Band bottom of a hexagonal array of antidots with space group P3̄m1

A particle in the infinite continuum has H = −∇²/(4π²) + V. The cell is spanned by two unit vectors 120° apart and a perpendicular one of length 1.6. With centres in fractional coordinates, V = 0.8 in balls of radius 0.31 centred at (1/3, 2/3, 0.3) and (2/3, 1/3, 0.7); and V = 0 elsewhere. Bound its least energy E₀.

Bounds are rounded outwards (lower ones down, upper ones up), and each term in a sum's upper bound is rounded up. Percentage widths come from the printed numbers.

The balls fill f = 2×(4π/3)×0.31³/(1.6×√3/2) ≈ 0.180116 of the cell. So ⟨V⟩ ≈ 0.14409, its variance is σ² ≈ 0.09451, and 0 ≤ E₀ ≤ 0.1441. Wave vectors are listed in the reciprocal basis, so exp(2πi G·r) is periodic for integers G = (h, j, l), and |G|² = (4/3)[h² + hj + j² + (75/256)l²]. The ground state is periodic, and every wave but the constant has kinetic energy t = |G|² ≥ 0.390625. Temple's bound is ⟨V⟩ − σ²/(0.390625 − ⟨V⟩) ≥ −0.240, no better than min V. Capping all those t at 0.390625 lowers H to 0.390625 + V minus 0.390625 times the projector on the constant. So E is a lower bound if 0.390625 + V − E is positive, with harmonic mean at least 0.390625. At E = 0.0493 that mean is 1/(0.180116/1.141325 + 0.819884/0.341325) ≈ 0.39064.

The Fourier coefficients are V(G) = V f F S, where F = 3(sin x − x cos x)/x³ at x = 2π|G| × radius, and S is the mean of exp(−2πi G·r) over the centres. Let w sum |V(G)|² over a set of equivalent G, so that by Parseval the w total σ². Off the constant, H ≥ t, so by the Schur complement any E below 0.390625 with Σ w/(t − E) ≤ ⟨V⟩ − E is a lower bound. Try E = 0.087, with F and w calculated from unrounded values:

G | count | t | x | F | S | w | w/(t − 0.087) ≤
(0, 0, 1) | 2 | 25/64 | 1.22 | 0.859 | −0.309 | 0.002929 | 0.00965
(1, 0, 0) | 6 | 4/3 | 2.25 | 0.577 | −0.5 | 0.010385 | 0.00834
(0, 0, 2) | 2 | 1.5625 | 2.43 | 0.520 | −0.809 | 0.007344 | 0.00498
(1, 0, 1) | 6 | 331/192 | 2.56 | 0.482 | −0.669 | 0.012933 | 0.00791
(0, 1, 1) | 6 | 331/192 | 2.56 | 0.482 | 0.978 | 0.02764 | 0.01689
(1, 0, 2) | 6 | 139/48 | 3.31 | 0.255 | 0.914 | 0.006750 | 0.00241
(0, 1, 2) | 6 | 139/48 | 3.31 | 0.255 | −0.105 | 8.84×10⁻⁵ | 0.00004
(0, 0, 3) | 2 | 225/64 | 3.65 | 0.166 | 0.809 | 0.000750 | 0.00022

The remaining 0.0257, or 27% of σ², has t ≥ 4 and adds at most 0.00657. The total, 0.05701, is under ⟨V⟩ − E ≥ 0.05709, so E₀ ≥ 0.087, which beats 0.0493.

Now keep all waves below t = Λ, and write [g] for a function's matrix in them. Schur's bound subtracts ([V²] − [V]²)/(Λ − E) from [V]. Capping the kinetic energy at Λ replaces [V] by [1/(Λ + V − E)]⁻¹ − Λ + E, since a positive g is at least [1/g]⁻¹. Either way, E is a lower bound if t plus that matrix has no eigenvalue below E.

waves | Λ | Ritz (upper) | Schur | capped | width/(⟨V⟩ − E₀) | time
1 | 0.391 | 0.145 | −0.064 | 0.049 | 256% | 2 ms
23 | 2.90 | 0.1087 | 0.1009 | 0.1019 | 18% | 3 ms
43 | 4.39 | 0.1076 | 0.1032 | 0.1037 | 10% | 5 ms
135 | 8.85 | 0.1072 | 0.1054 | 0.1055 | 4.5% | 18 ms
391 | 52/3 | 0.10672 | 0.10611 | 0.10612 | 1.6% | 0.2 s
989 | 31.1 | 0.10659 | 0.10634 | 0.10634 | 0.67% | 2.0 s

So 0.10634 ≤ E₀ ≤ 0.10659. The table's percentages take ⟨V⟩ − E₀ as 0.0375. From 135 waves on, the width falls about as Λ^−1.5. The Ritz state has kinetic energy 0.029, and 9.7% of its weight in the balls, which fill 18%.

Second-order perturbation theory has Σw/t ≈ 0.00750 + 0.00779 + 0.00470 + 0.00750 + 0.01603 + 0.00233 + 0.00003 + 0.00021, plus at most 0.00643. Its energy, in [0.0915, 0.0980], is provably too low.

At other strengths:

V scaled by | ⟨V⟩ | capped, one wave | E₀ from 391 waves
−1 | −0.1441 | −0.5181 | [−0.2055, −0.2043]
0.25 | 0.0360 | 0.0248 | [0.03318, 0.03323]
1 | 0.1441 | 0.0493 | [0.10612, 0.10672]
4 | 0.5764 | 0.0638 | [0.2294, 0.2340]